Pairing of 72 active electrons in shells of a spherical metal cluster: quasi-spin bounds

Above six frozen levels, the model keeps six levels (1g, 2d, 1h, 3s, 2f, 1i) at ε = 0, 1.6, 2.1, 2.2, 4.2, 4.4 (in model units), with room for 9, 5, 11, 1, 7, 13 time-reversed pairs. Of the 72 electrons, one in 2d and one in 1h stay unpaired (seniority 2), and their fixed energy 3.7 is left out. With p_j pairs in level j, and S₊ = Σ S_j₊ creating a pair in any state,
H = 3.2 p₂ + 4.2 p₃ + 4.4 p₄ + 8.4 p₅ + 8.8 p₆ − G S₊S₋, G = 0.1.
Bound the lowest energy E in this sector.

Bounds are rounded outwards (lower ones down, upper ones up), and the terms that go into them to the safe side. Gaps come from the printed numbers, unless stated otherwise.

Blocking leaves Ω = 9, 4, 10, 1, 7, 13 places for 35 pairs. The levels are quasi-spins 9/2, 2, 5, 1/2, 7/2, 13/2, with S_j₊S_j₋ = p_j(Ω_j − p_j + 1). The Fermi sea p = (9, 4, 10, 1, 7, 4) gives E ≤ 153.2 − 0.1·(9·1 + 4·1 + 10·1 + 1·1 + 7·1 + 4·10) = 146.1. The total quasi-spin is ≤ 22, so its Casimir gives S₊S₋ ≤ 35·10 = 350 and E ≥ 153.2 − 0.1·350 = 118.2. The state φ that attains 350 fills each level to 35/44, and has energy (35/44)·232.4 − 35 ≤ 149.87.

Hole pairs as bosons. The full levels have Σ 2ε_jΩ_j = 232.4, and S₊S₋ = S₋S₊ + 26. Since Ω_j − p_j ≥ S_j₋S_j₊/Ω_j, Cauchy–Schwarz shows that each of the 9 missing pairs takes away at most z, for any z > 8.8 with G Σ Ω_j/(z − 2ε_j) ≤ 1. At z = 11.448 that sum is 0.1·(9/11.448 + 4/8.248 + 10/7.248 + 1/7.048 + 7/3.048 + 13/2.648) < 1, so E ≥ 232.4 − 2.6 − 9·11.448 ≥ 126.76.

Two-level pieces. Write H as a sum of five pieces, each with one step of the spectrum and a share of G, so that E is at least the sum of their minima. With q pairs above level k, a piece is tridiagonal in q, for two quasi-spins that Perron–Frobenius makes maximal.
k | piece | quasi-spins | q | lowest ≥
1 | 3.2 q − 0.001 S₊S₋ | 9/2, 35/2 | 26 to 35 | 82.930
2 | 1 q − 0.007 S₊S₋ | 13/2, 31/2 | 22 to 31 | 20.241
3 | 0.2 q − 0.004 S₊S₋ | 23/2, 21/2 | 12 to 21 | 1.561
4 | 4 q − 0.079 S₊S₋ | 12, 10 | 11 to 20 | 28.139
5 | 0.4 q − 0.009 S₊S₋ | 31/2, 13/2 | 4 to 13 | 0.254
Summing all five, E ≥ 133.12.

Cauchy–Schwarz. Here the hole ordering S₊S₋ = S₋S₊ + 26 does better. With weights w = 0.093, 0.061, 0.182, 0.019, 0.229, 0.416 of sum 1, S₋S₊ ≤ Σ S_j₋S_j₊/w_j, so H ≥ Σ f_j(p_j) − 2.6 with convex f_j:
f₁ = −(0.1/0.093)(p + 1)(9 − p), increments −7.53, −5.38, −3.23, −1.08, …, 9.68
f₂ = 3.2 p − (0.1/0.061)(p + 1)(4 − p), increments −0.08, 3.20, 6.48, 9.76
f₃ = 4.2 p − (0.1/0.182)(p + 1)(10 − p), increments −0.20, 0.90, 2.00, 3.10, …, 9.69
f₄ = 4.4 p − (0.1/0.019)(p + 1)(1 − p), increments 9.66
f₅ = 8.4 p − (0.1/0.229)(p + 1)(7 − p), increments 6.22, 7.09, 7.96, 8.84, 9.71, 10.58, 11.46
f₆ = 8.8 p − (0.1/0.416)(p + 1)(13 − p), increments 6.16, 6.64, 7.12, 7.60, …, 11.93
The 35 smallest increments end at 9.69 (next: 9.71) and give p = (9, 3, 10, 1, 4, 8), so E ≥ 0 + 3.042 + 42 + 4.4 + 27.049 + 59.582 − 2.6 ≥ 133.47.

Barta. No off-diagonal element of H is positive, so E is at least the least local energy Hψ/ψ of any ψ > 0. With the amplitude Π x_j^p_j on each placement of the 35 pairs, Hψ/ψ = Σ 2ε_j p_j − G[35 + (Σ p_j/x_j)(Σ (Ω_j − p_j) x_j)]. For x = 1, 0.7212, 0.633, 0.6159, 0.2665, 0.2312, the five lowest of the 1,099 fillings p and the highest are
(9, 4, 10, 1, 0, 11): 156 − 0.1·(35 + 79.546·2.3279) ≥ 133.98
(9, 4, 10, 1, 7, 4): 153.2 − 0.1·(35 + 75.536·2.0808) ≥ 133.98
(0, 4, 10, 1, 7, 13): 232.4 − 0.1·(35 + 105.463·9) ≥ 133.98
(9, 0, 6, 0, 7, 13): 198.4 − 0.1·(35 + 100.974·6.0327) ≥ 133.98
(9, 0, 5, 1, 7, 13): 198.6 − 0.1·(35 + 101.018·6.0498) ≥ 133.98
(4, 4, 10, 1, 7, 9): 197.2 − 0.1·(35 + 92.162·5.9248) ≥ 139.09
So E ≥ 133.98.

The projected BCS state (S₁₊ + 0.68 S₂₊ + 0.59 S₃₊ + 0.57 S₄₊ + 0.22 S₅₊ + 0.19 S₆₊)³⁵|blocked⟩/35! has a squared norm of about 1.05×10⁻¹⁶, the t³⁵ coefficient of (1 + t)⁹ (1 + 0.4624 t)⁴ (1 + 0.3481 t)¹⁰ (1 + 0.3249 t) (1 + 0.0484 t)⁷ (1 + 0.0361 t)¹³. It has ⟨p⟩ ≈ 8.79, 3.80, 9.34, 0.930, 4.58, 7.56 and, from unrounded values, Σ 2ε_j⟨p_j⟩ ≤ 160.49478 and ⟨S₊S₋⟩ ≥ 253.17512, so E ≤ 160.49478 − 0.1·253.17512 ≤ 135.1773. Barta's least and greatest local energies Hψ/ψ for a converged ψ > 0 (1,099 components, 40 ms) give 135.1721 ≤ E ≤ 135.1722, with ⟨p⟩ ≈ 8.79, 3.80, 9.35, 0.930, 4.54, 7.58. That upper bound is a gain of 10.9278 on the sea, of which this projected state misses 0.047%.

The column G = 0.1 gives the gap from each lower bound above to 135.1722, as a share of that gain. The other two use their own gains, and retuned, unrounded bounds.
method | G = 0.025 | G = 0.1 | G = 0.4 | time
Casimir | 632% | 155% | 32% | <1 ms
bosons | 219% | 77% | 29% | 0.2 s
two-level pieces | 77% | 19% | 1.9% | 0.2 s
Cauchy–Schwarz | 18% | 16% | 16% | 0.1 s
Barta | 28% | 11% | 1.0% | 40 ms